Quantum Max Cut on a graph with 9 vertices and 18 edges, with weights

On 9 qubits, hᵢⱼ = (1 − SWAPᵢⱼ)/2 projects on a singlet. Bound the top eigenvalue λ of Σ w hᵢⱼ over the 18 edges:
w = 3 on 5–8
w = 2 on 1–8, 3–4, 4–5, 4–8, 4–9, 6–7, 7–8, 7–9, 8–9
w = 1 on 1–2, 1–3, 2–3, 2–9, 4–6, 5–6, 5–7, 6–9

Bounds are rounded outwards (lower ones down, upper ones up). Percentages come from the printed bounds, and the share of λ that the matching achieves is rounded down.

Any state's score bounds λ from below. A maximum cut, {1,3,5,7,9} | {2,4,6,8}, misses 1–3, 4–6, 4–8, 5–7, 7–9, and scores 22/2 as a product state. Singlets on the matching 2–9, 3–4, 5–8, 6–7 leave 1/4 on the other edges, and score 8 + 21/4 = 13.25.

From above, a star of d edges has Σh ≤ (d+1)/2, so the positive parts of 2⟨h⟩ − 1 form a fractional matching. Its dual, yᵢ + yⱼ ≥ w with y = 3/2 on {4,5,7,8} and 1/2 on {1,2,3,6,9}, gives λ ≤ (29 + 8.5)/2 = 18.75.

Squares of Hermitian operators are nonnegative, and expand by h² = h and {hᵢⱼ, hᵢₖ} = (hᵢⱼ + hᵢₖ − hⱼₖ)/2.
  (9 − 5h₃₄ − 3(h₄₅ + h₄₉) − 2(h₄₆ + h₄₈))² = 81 − 40h₃₄ − 27(h₄₅ + h₄₉) − 19(h₄₆ + h₄₈) − 7.5(h₃₅ + h₃₉) − 5(h₃₆ + h₃₈) − 3(h₅₆ + h₅₈ + h₆₉ + h₈₉) − 4.5h₅₉ − 2h₆₈, weight 12
  (5 − 3(h₄₅ + h₅₈) − 2h₅₆)² = 25 − 13.5(h₄₅ + h₅₈) − 10h₅₆ − 3(h₄₆ + h₆₈) − 4.5h₄₈, weight 3
  (3 − 2(h₆₇ + h₇₉) − h₇₈)² = 9 − 5(h₆₇ + h₇₉) − 3h₇₈ − (h₆₈ + h₈₉) − 2h₆₉, weight 26
  (9 − 4h₁₈ − h₄₈ − 5h₅₈ − 3h₇₈ − 2h₈₉)² = 81 − 34h₁₈ − 10(h₄₈ + h₁₅) − 40h₅₈ − 27h₇₈ − 19h₈₉ − 2h₁₄ − 6h₁₇ − 4h₁₉ − 2.5h₄₅ − 1.5h₄₇ − h₄₉ − 7.5h₅₇ − 5h₅₉ − 3h₇₉, weight 14
  (3 − 2h₂₉ − (h₄₉ + h₇₉ + h₈₉))² = 9 − 5h₂₉ − 3(h₄₉ + h₇₉ + h₈₉) − (h₂₄ + h₂₇ + h₂₈) − 0.5(h₄₇ + h₄₈ + h₇₈), weight 48
  (3 − 2(h₁₂ + h₁₃ + h₂₃))² = 9 − 6(h₁₂ + h₁₃ + h₂₃), weight 40
  (3 − 2(h₄₅ + h₄₈ + h₅₈))² = 9 − 6(h₄₅ + h₄₈ + h₅₈), weight 13
  (3 − 2(h₅₆ + h₅₇ + h₆₇))² = 9 − 6(h₅₆ + h₅₇ + h₆₇), weight 29
  (3 − 2(h₆₇ + h₆₉ + h₇₉))² = 9 − 6(h₆₇ + h₆₉ + h₇₉), weight 27
The weighted sum is ≥ 0, with constant 12×81 + 3×25 + 26×9 + 14×81 + 48×9 + 40×9 + 13×9 + 29×9 + 27×9 = 3828. Dropping non-edges, each coefficient of −h should reach 240w:
  1–2: 40×6 = 240
  1–3: 40×6 = 240
  1–8: 14×34 = 476, short by 4
  2–3: 40×6 = 240
  2–9: 48×5 = 240
  3–4: 12×40 = 480
  4–5: 12×27 + 3×13.5 + 14×2.5 + 13×6 = 477.5, short by 2.5
  4–6: 12×19 + 3×3 = 237, short by 3
  4–8: 12×19 + 3×4.5 + 14×10 + 48×0.5 + 13×6 = 483.5
  4–9: 12×27 + 14×1 + 48×3 = 482
  5–6: 12×3 + 3×10 + 29×6 = 240
  5–7: 14×7.5 + 29×6 = 279
  5–8: 12×3 + 3×13.5 + 14×40 + 13×6 = 714.5, short by 5.5
  6–7: 26×5 + 29×6 + 27×6 = 466, short by 14
  6–9: 12×3 + 26×2 + 27×6 = 250
  7–8: 26×3 + 14×27 + 48×0.5 = 480
  7–9: 26×5 + 14×3 + 48×3 + 27×6 = 478, short by 2
  8–9: 12×3 + 26×1 + 14×19 + 48×3 = 472, short by 8
Since h ≤ 1, λ ≤ (3828 + 39)/240 = 16.1125.

Diagonalization certifies 15.03371 ≤ λ ≤ 15.03372. Measured from the lower end, the stars are 25% off and these squares 7.2%. At level k of a hierarchy, a semidefinite program finds the best sum of squares of degree-k polynomials in Paulis or swaps:
  Pauli level 1 (36 moments): λ ≤ 20.4159, 36% off
  swap level 1 (414 moments): λ ≤ 15.2592, 1.5% off
  Pauli level 2 (414 moments, 0.2 s): λ ≤ 15.1426, 0.72% off
  swap level 1 plus products of two edges (1638 moments, 4 s): λ ≤ 15.03372, <0.001% off

Uncertified ⟨h⟩ at swap level 1 (in brackets, the top eigenstate): 0.50 (0.53) on 1–2, 0.35 (0.17) on 1–3, 0.63 (0.63) on 1–8, 0.56 (0.66) on 2–3, 0.72 (0.68) on 2–9, 0.75 (0.76) on 3–4, 0.46 (0.43) on 4–5, 0.40 (0.40) on 4–6, 0.23 (0.21) on 4–8, 0.61 (0.63) on 4–9, 0.43 (0.34) on 5–6, 0.21 (0.21) on 5–7, 0.75 (0.75) on 5–8, 0.85 (0.92) on 6–7, 0.17 (0.17) on 6–9, 0.42 (0.39) on 7–8, 0.47 (0.38) on 7–9, 0.42 (0.45) on 8–9. The relaxation puts 12.174 on the 36 pairs within {1…9}, where a total spin ≥ 1/2 allows (9 − 1)(9 + 3)/8 = 12. That constraint alone gives 15.2094, closing 22% of the gap.

Total spin 9/2 scores 0. For each lower total spin S, the top eigenvalue, and its bound from swap level 1 with ⟨hS²⟩ = S(S+1)⟨h⟩ imposed:
  S = 7/2, irrep [8,1], dimension 9 − 1 = 8: 6.920; bound 6.920
  S = 5/2, irrep [7,2], dimension 36 − 9 = 27: 11.075; bound 11.188
  S = 3/2, irrep [6,3], dimension 84 − 36 = 48: 13.587; bound 13.873
  S = 1/2, irrep [5,4], dimension 126 − 84 = 42: 15.034; bound 15.208
Only S = 1/2 has a bound reaching λ.

By the printed squares alone, the matching achieves 13.25/16.1125 ≥ 82.2% of λ.